Entropy of a three-state model with anisotropic exclusions on the square lattice

Each site of the infinite square lattice is in one of the states a, b, c. Neighbours along x may not form the pairs ac or bb, and neighbours along y may not form the pair cc, in either order. All allowed configurations have weight 1. Bound κ = lim Z^(1/N), where Z sums these weights on a rectangle of N sites with free boundaries. The entropy per site is ln κ.

Bounds are rounded outwards (lower ones down, upper ones up), and the gaps between them come from the printed numbers.

Let λₙ and μₙ be the growth factors of Z per row on an open strip and on a cylinder, with rows of n sites along y. Building Z column by column instead uses a matrix S that is symmetric, because the weights are mirror symmetric. Rayleigh's principle for S, with half of a strip as trial vector, gives κ^(n−m) ≥ λₙ/λₘ for odd m < n, and tr Sⁿ gives κⁿ ≤ μₙ for even n (Calkin–Wilf).

Each growth factor is the top eigenvalue of a transfer matrix T. Rows equivalent under spatial symmetry form one class. Entry (i, j) sums the weights of all rows of class j that can follow one of class i. Rows that are forbidden, or that nothing can follow, are left out.

Strip of 1, on a, b, c: T = [1 1 0; 1 0 1; 0 1 1], so λ₁ = 2.
Strip of 2, on aa, ab, ac, bb, bc: T = [1 2 0 1 0; 1 1 1 0 1; 0 1 1 1 1; 1 0 2 0 0; 0 1 1 0 1] has the characteristic factor x⁴ − 3x³ − 5x² + 8x + 4, so λ₂ ≈ 3.6878. Closing it changes nothing, so μ₂ = λ₂.
Strip of 3, on aaa, aab, aac, aba, abb, abc, aca, acb, bab, bac, bbb, bbc, bcb, cac, cbc: T = [1 2 0 1 2 0 0 0 1 0 1 0 0 0 0; 1 1 1 1 1 1 0 0 0 1 0 1 0 0 0; 0 1 1 0 1 1 0 0 1 1 1 1 0 0 0; 1 2 0 0 0 0 1 2 1 0 0 0 1 0 0; 1 1 1 0 0 0 1 1 0 1 0 0 0 0 0; 0 1 1 0 0 0 0 1 1 1 0 0 1 0 0; 0 0 0 1 2 0 1 2 0 0 1 0 1 0 0; 0 0 0 1 1 1 1 1 0 0 0 1 0 0 0; 1 0 2 1 0 2 0 0 0 0 0 0 0 1 1; 0 1 1 0 1 1 0 0 0 1 0 1 0 1 1; 1 0 2 0 0 0 1 0 0 0 0 0 0 1 0; 0 1 1 0 0 0 0 1 0 1 0 0 0 1 0; 0 0 0 1 0 2 1 0 0 0 0 0 0 0 1; 0 0 0 0 0 0 0 0 1 2 1 2 0 1 1; 0 0 0 0 0 0 0 0 1 2 0 0 1 1 0] maps (45, 44, 42, 42, 34, 32, 37, 29, 43, 41, 29, 28, 24, 39, 27) to (315, 308, 293, 295, 238, 223, 258, 202, 301, 287, 205, 195, 170, 276, 188), so 188/27 ≤ λ₃ ≤ 170/24. Numerically, λ₃ ≈ 6.9980.
Cylinder of 3, on aaa, aab, aac, abb, abc, bbb, bbc: T = [1 3 0 3 0 1 0; 1 2 1 1 2 0 1; 0 1 1 2 2 1 1; 1 1 2 0 2 0 0; 0 1 1 1 2 0 1; 1 0 3 0 0 0 0; 0 1 1 0 2 0 0] maps (32, 30, 27, 24, 21, 17, 15) to (211, 200, 179, 158, 138, 113, 99), so 138/21 ≤ μ₃ ≤ 200/30. Numerically, μ₃ ≈ 6.6133.
Cylinder of 4, on aaaa, aaab, aaac, aabb, aabc, abab, abac, abbb, abbc, abcb, acac, acbc, bbbb, bbbc, bcbc: T = [1 4 0 4 0 2 0 4 0 0 0 0 1 0 0; 1 3 1 2 2 1 1 1 2 1 0 0 0 1 0; 0 1 1 2 2 1 1 3 2 1 0 0 1 1 0; 1 2 2 1 2 0 2 0 2 0 0 0 0 0 0; 0 1 1 1 2 1 1 1 2 1 0 0 0 1 0; 1 2 2 0 4 1 0 0 0 2 1 2 0 0 1; 0 1 1 2 2 0 1 1 2 1 1 2 0 1 1; 1 1 3 0 2 0 1 0 0 0 1 1 0 0 0; 0 1 1 1 2 0 1 0 2 0 1 1 0 0 0; 0 1 1 0 2 1 1 0 0 2 0 1 0 0 1; 0 0 0 0 0 1 2 2 4 0 1 2 1 2 1; 0 0 0 0 0 1 2 1 2 1 1 1 0 1 0; 1 0 4 0 0 0 0 0 0 0 2 0 0 0 0; 0 1 1 0 2 0 1 0 0 0 1 1 0 0 0; 0 0 0 0 0 1 2 0 0 2 1 0 0 0 1] maps (55, 52, 47, 41, 36, 50, 45, 35, 31, 30, 42, 29, 26, 23, 21) to (693, 657, 594, 518, 457, 628, 569, 436, 390, 376, 527, 361, 327, 287, 263), so 361/29 ≤ μ₄ ≤ 457/36. Numerically, μ₄ ≈ 12.600.

Each eigenvalue lies between a Rayleigh quotient and the largest ratio (Tv)ᵢ/vᵢ of a positive vector (Collatz–Wielandt), and what follows uses those enclosures unrounded, or the exact values. The table takes the best m, and gives the least gap so far in ln κ over the entropy, Δ ≈ 0.633 per site.
n | m | κ ≥ | κ ≤ | gap/Δ | time
2 | 1 | 1.8439 | 1.9204 | 6.4% | <0.01 s
3 | 1 | 1.8705 | – | 4.2% | <0.01 s
4 | 3 | 1.8774 | 1.8841 | 0.56% | <0.01 s
5 | 3 | 1.8811 | – | 0.25% | <0.01 s
6 | 5 | 1.88207 | 1.88288 | 0.068% | 0.01 s
7 | 5 | 1.88256 | – | 0.027% | 0.01 s
8 | 7 | 1.88269 | 1.88281 | 0.010% | 0.1 s
9 | 7 | 1.882765 | – | 0.0038% | 0.1 s
10 | 9 | 1.882783 | 1.882798 | 0.0013% | 1 s
11 | 9 | 1.8827922 | – | 0.00049% | 1 s
12 | 11 | 1.8827946 | 1.8827965 | 0.00016% | 13 s

Parity matters here: λ₃/λ₂ = 1.898 exceeds κ and μ₃^(1/3) = 1.8770 is below κ. Strips and cylinders with rows along x give 1.8827 ≤ κ ≤ 1.8848 up to n = 8.

Altogether 0.63275716 ≤ ln κ ≤ 0.63275818. With activities exp(∓0.002) for state a, μ₁₂ gives κ ≤ 1.8809121 and κ ≤ 1.8846848. By convexity, with κ ≥ 1.8827946, its share ρ of the sites obeys 0.5001 ≤ ρ ≤ 0.5018.